Classical spins with Dzyaloshinskii–Moriya terms on the square bilayer, with J₁, D₁, J₁′ and J₂

The infinite square bilayer consists of the integer points (x, y, z) with z = 0 or 1, with metric R² = x² + y² + z². Each site has a classical unit vector S in three dimensions, and each pair of class 1 has the energy J₁ S·S′ + D₁ n·(S×S′), each pair of class 1′ has the energy J₁′ S·S′ and each pair of class 2 has the energy J₂ S·S′. For the separation (x, y, z) from S to S′, n is the shortest integer vector along it.

class | R² | example | pairs per site
1 | 1 | (0,0,0) to (1,0,0), Δz = 0 | 2
1′ | 1 | (0,0,0) to (0,0,1), Δz = ±1 | 1/2
2 | 2 | (0,0,0) to (1,0,1), Δz = ±1 | 2

Bound the ground-state energy per site, E₀, for (J₁, D₁, J₁′, J₂) = (−1, 6, −1, 1), (1, −4, −3, −1), (4, −1, −1, −2) and (−6, −3, 1, 2).

Decimal bounds are rounded outwards (lower ones down, upper ones up). Gaps come from the printed bounds.

The Luttinger–Tisza method relaxes |S| = 1 on every site to ⟨|S|²⟩ = 1 on average. The energy is then a quadratic form in Fourier modes, so E₀ ≥ min λ(k), where λ is the lowest eigenvalue of Λ = ½ Σ M e^(ik·r), summed over the separations r from one sublattice to another, with M the matrix of a bond S·MS′. Here k·r = ux + vy, and the sublattices are those of (0,0,0) and (0,0,1). The nonzero upper entries are
Λ(1x,1x) = Λ(1y,1y) = Λ(1z,1z) = Λ(2x,2x) = Λ(2y,2y) = Λ(2z,2z) = J₁(cos u + cos v)
Λ(1x,1z) = Λ(2x,2z) = −D₁ i sin v
Λ(1x,2x) = Λ(1y,2y) = Λ(1z,2z) = (1/2)J₁′ + J₂(cos u + cos v)
Λ(1y,1z) = Λ(2y,2z) = D₁ i sin u

Symmetric points of the zone, with some exact eigenvalues, are:
k₁ = (0°, 0°): (4J₁ − J₁′ − 4J₂)/2 (×3), (4J₁ + J₁′ + 4J₂)/2 (×3)
k₂ = (180°, 0°): −J₁′/2 (×3), J₁′/2 (×3)
k₃ = (180°, 180°): (J₁′ − 4J₁ − 4J₂)/2 (×3), (4J₂ − 4J₁ − J₁′)/2 (×3)

For (−1, 6, −1, 1), the largest singular value of M is √37 in class 1, 1 in class 1′ and 1 in class 2, so term by term E₀ ≥ −2·√37 − (1/2)·1 − 2·1 ≥ −14.67.
In floating point, λ = −7/2, −1/2, −1/2 at the symmetric points. The least found is −8.9853, at k = (90°, 90°). A grid of N steps along each reciprocal period misses at most B(2π/N)²/8, where B sums bounds on Λ's second derivatives in those phases. With B = 16, the grids N = 8, 64, 8192 (refined only where needed, in interval arithmetic) each have the least λ = −8.98528, and so prove E₀ ≥ −10.3, −9.005, −8.9853.
Coplanar spins at azimuth k·r + φ on the site at r (one φ for each sublattice), with k = (−90°, 90°), φ = (0°, 0°), all at polar angle 90° (as whenever none is given), turning right-handedly about (1,−1,0) and averaged over a common phase, have energies per site, coupling by coupling, of (0, −8.48528, −1/2, 0) and E ≤ −8.9852. So −8.9853 ≤ E₀ ≤ −8.9852. Relative to the size of the upper bound, the gaps were 63% (terms) and 0.0011% (Luttinger–Tisza, all from the grid and rounding).

For (1, −4, −3, −1), the largest singular value of M is √17 in class 1, 3 in class 1′ and 1 in class 2, so term by term E₀ ≥ −2·√17 − (1/2)·3 − 2·1 ≥ −11.75.
Here λ = −3/2, −3/2, −5/2 at the symmetric points. The least found is −7.1569, at k = (90°, 90°). With B = 12, the grids N = 8, 64, 8192 each have the least λ = −7.15685, and so prove E₀ ≥ −8.09, −7.172, −7.1569, in 0.2 s.
Coplanar spins with k = (90°, 90°), φ = (0°, 0°), turning right-handedly about (1,1,0) and averaged over a common phase, have energies (0, −5.65685, −3/2, 0) and E ≤ −7.1568. So −7.1569 ≤ E₀ ≤ −7.1568. The gaps were 64% (terms) and 0.0014% (Luttinger–Tisza, all from the grid and rounding).

For (4, −1, −1, −2), the largest singular value of M is √17 in class 1, 1 in class 1′ and 2 in class 2, so term by term E₀ ≥ −2·√17 − (1/2)·1 − 2·2 ≥ −12.75.
Here λ = 7/2, −1/2, −23/2 at the symmetric points. The least found is −11.5830, at k = (173.3°, 173.3°). With B = 14, the grids N = 8, 64, 8192 have the least λ = −23/2, −11.5808, −11.5830, and so prove E₀ ≥ −12.58, −11.598, −11.5831, in 0.2 s.
Coplanar spins with k = (173.3°, 173.3°), φ = (0°, 180°), turning right-handedly about (1,1,0) and averaged over a common phase, have energies (−7.94537, −0.16500, 1/2, −3.97268) and E ≤ −11.5830. So −11.5831 ≤ E₀ ≤ −11.5830. The gaps were 10% (terms) and 0.00086% (Luttinger–Tisza, all from the grid and rounding).

For (−6, −3, 1, 2), the largest singular value of M is √45 in class 1, 1 in class 1′ and 2 in class 2, so term by term E₀ ≥ −2·√45 − (1/2)·1 − 2·2 ≥ −17.92.
Here λ = −33/2, −1/2, 17/2 at the symmetric points. The least found is −17.0529, at k = (14.9°, 14.9°). With B = 22, the grids N = 8, 64, 8192 have the least λ = −33/2, −17.0511, −17.0529, and so prove E₀ ≥ −18.2, −17.078, −17.0530, in 0.2 s.
Coplanar spins with k = (14.9°, 14.9°), φ = (0°, 180°), turning right-handedly about (1,1,0) and averaged over a common phase, have energies (−11.5965, −1.0909, −1/2, −3.8655) and E ≤ −17.0529. So −17.0530 ≤ E₀ ≤ −17.0529. The gaps were 5.1% (terms) and 0.00059% (Luttinger–Tisza, all from the grid and rounding).